Barta bounds for the 1sσ level of CB¹⁰⁺ at R = 0.8

An electron in ℝ³ has H = −½Δ − 6/r_A − 5/r_B in atomic units, with A and B fixed 0.8 apart. With ξ = (r_A+r_B)/0.8 and η = (r_B−r_A)/0.8, 1sσ is f(ξ)g(η), where f has no node and g has no node. We enclose its energy E without any integral.

Bounds are rounded outwards (lower ones down, upper ones up). Gaps come from the printed bounds.

The atomic ψ = exp(−6r_A) has Hψ/ψ = −18 − 5/r_B, which has no floor. With both cusps, exp(−6r_A − 5r_B) has Hψ/ψ = −61/2 − 30cos θ, where AB subtends θ at the electron, so −121/2 ≤ E ≤ −1/2.

For E = −(25/8)p², 2r_Ar_B(H−E) acts on fg as the sum of
X = −(ξ²−1)∂² − 2ξ∂ + p²(ξ²−1) − 8.8ξ and Y = −(1−η²)∂² + 2η∂ + p²(1−η²) − 0.8η.
X's lowest eigenvalue α and Y's lowest β grow with p and cancel at 1sσ, so α + β ≥ 0 at some p proves E ≥ −(25/8)p². By Barta's inequality they lie within the ranges of Xf/f and Yg/g for positive trial functions.

From below, take p = 2.85, t = (ξ−1)/(ξ+1) in [0,1), and f = (ξ+1)^(0.55) e^(−2.85ξ)h(t). Then Xf/f has the term (5.7×1.55 − 8.8)ξ ≥ 0.035, and the rest is −3.685 − 0.303t − [t(1−t)²h″ + (1 − 12.3t − 0.1t²)h′]/h. Put h = exp(∫v dt) with v = 0.02. That makes the rest
−3.705 − 0.057t + 0.003t² − 0.0004t³,
which runs from −3.705 at t = 0 to −3.760 at 1. Adding the ξ term's 0.035, α ≥ −3.73.
Put g = exp(∫v dη) with v = 0.95 + 2.22η − 0.88η². Then Yg/g = 8.123 − 0.8η − 8.123η² − (1−η²)(3.123 + 2.458η + 3.256η² − 3.907η³ + 0.774η⁴) + 2η(0.95 + 2.22η − 0.88η²)
= 5 − 1.358η − 3.816η² + 4.605η³ + 2.482η⁴ − 3.907η⁵ + 0.774η⁶,
whose turning and end values are 5.100 at η = −1, 3.772 at −0.77, 5.104 at −0.14, 3.768 at 0.81, 3.782 at 0.97 and 3.780 at 1. So β ≥ 3.76, α + β ≥ 0.03, and E ≥ −(25/8)(2.85)² ≥ −25.39. Here and below, coefficients are shown rounded, but each step and value uses the exact ones.

From above, take p = 2.78, and f = (ξ+1)^(0.58) e^(−2.78ξ)h(t). Then Xf/f has the term (5.56×1.58 − 8.8)ξ ≤ −0.0152, and the rest is −3.8048 − 0.3364t − [t(1−t)²h″ + (1 − 11.96t − 0.16t²)h′]/h. Put h = exp(∫v dt) with v = 0.03. That makes the rest
−3.8348 + 0.0215t + 0.0066t² − 0.0009t³,
which runs from −3.8348 at t = 0 to −3.8076 at 1. Adding the ξ term's −0.0152, α ≤ −3.822.
Put g = exp(∫v dη) with v = 1.8 + 0.74η − 0.25η². Then Yg/g = 7.7284 − 0.8η − 7.7284η² − (1−η²)(3.98 + 2.164η − 0.3524η² − 0.37η³ + 0.0625η⁴) + 2η(1.8 + 0.74η − 0.25η²)
= 3.7484 + 0.636η − 1.916η² + 2.034η³ − 0.4149η⁴ − 0.37η⁵ + 0.0625η⁶,
whose turning and end values are −0.8200 at η = −1, 3.8178 at 0.27 and 3.7800 at 1. So β ≤ 3.818, α + β ≤ −0.004, and E ≤ −(25/8)(2.78)² ≤ −24.15.

At p = 2.85, α's floor −3.73 becomes −3.96 without the coefficient 0.02. At p = 2.85, β's floor 3.76 becomes 1.88 without the coefficient 0.95, −0.66 without the coefficient 2.22 and 2.68 without the coefficient −0.88. Without (ξ+1)^(0.55), Xf/f would fall like −3.1ξ and give no bound.

Tuning p and the polynomials in the two exponents, of the listed degrees in t and η, gives these bounds on E. It starts from a fit to the finite-difference results below. The slack is how far the floors lie under α and β at the true p.
degrees | lower | upper | gap/(−E) | slack under α, β | time
0, 0 | −71.1 | −16.1 | 225% | 0.3, 5 | 5 ms
0, 1 | −60.6 | −23.7 | 151% | 0.3, 4 | 50 ms
1, 2 | −26.6 | −24.2 | 9.8% | 3×10⁻⁵, 0.5 | 0.1 s
1, 3 | −24.99 | −24.34 | 2.7% | 3×10⁻⁵, 0.1 | 0.1 s
2, 4 | −24.90 | −24.40 | 2.0% | 2×10⁻⁶, 0.1 | 0.1 s
3, 6 | −24.528 | −24.455 | 0.30% | <10⁻⁶, 0.01 | 0.1 s
4, 8 | −24.498 | −24.474 | 0.098% | <10⁻⁶, 0.003 | 0.2 s

Finite differences, uncertified, give E ≈ −24.4869 and α = −β ≈ −3.800. At degree 3, the best Yg/g touches its floor at −0.76 (weight 0.40), 0.82 (weight 0.56) and 1.00 (weight 0.04), the weights being the Lagrange multipliers of the search for the highest floor. As a distribution these have ⟨η⟩ = 0.20 and ⟨η²⟩ = 0.65, against the true 0.71 and 0.63.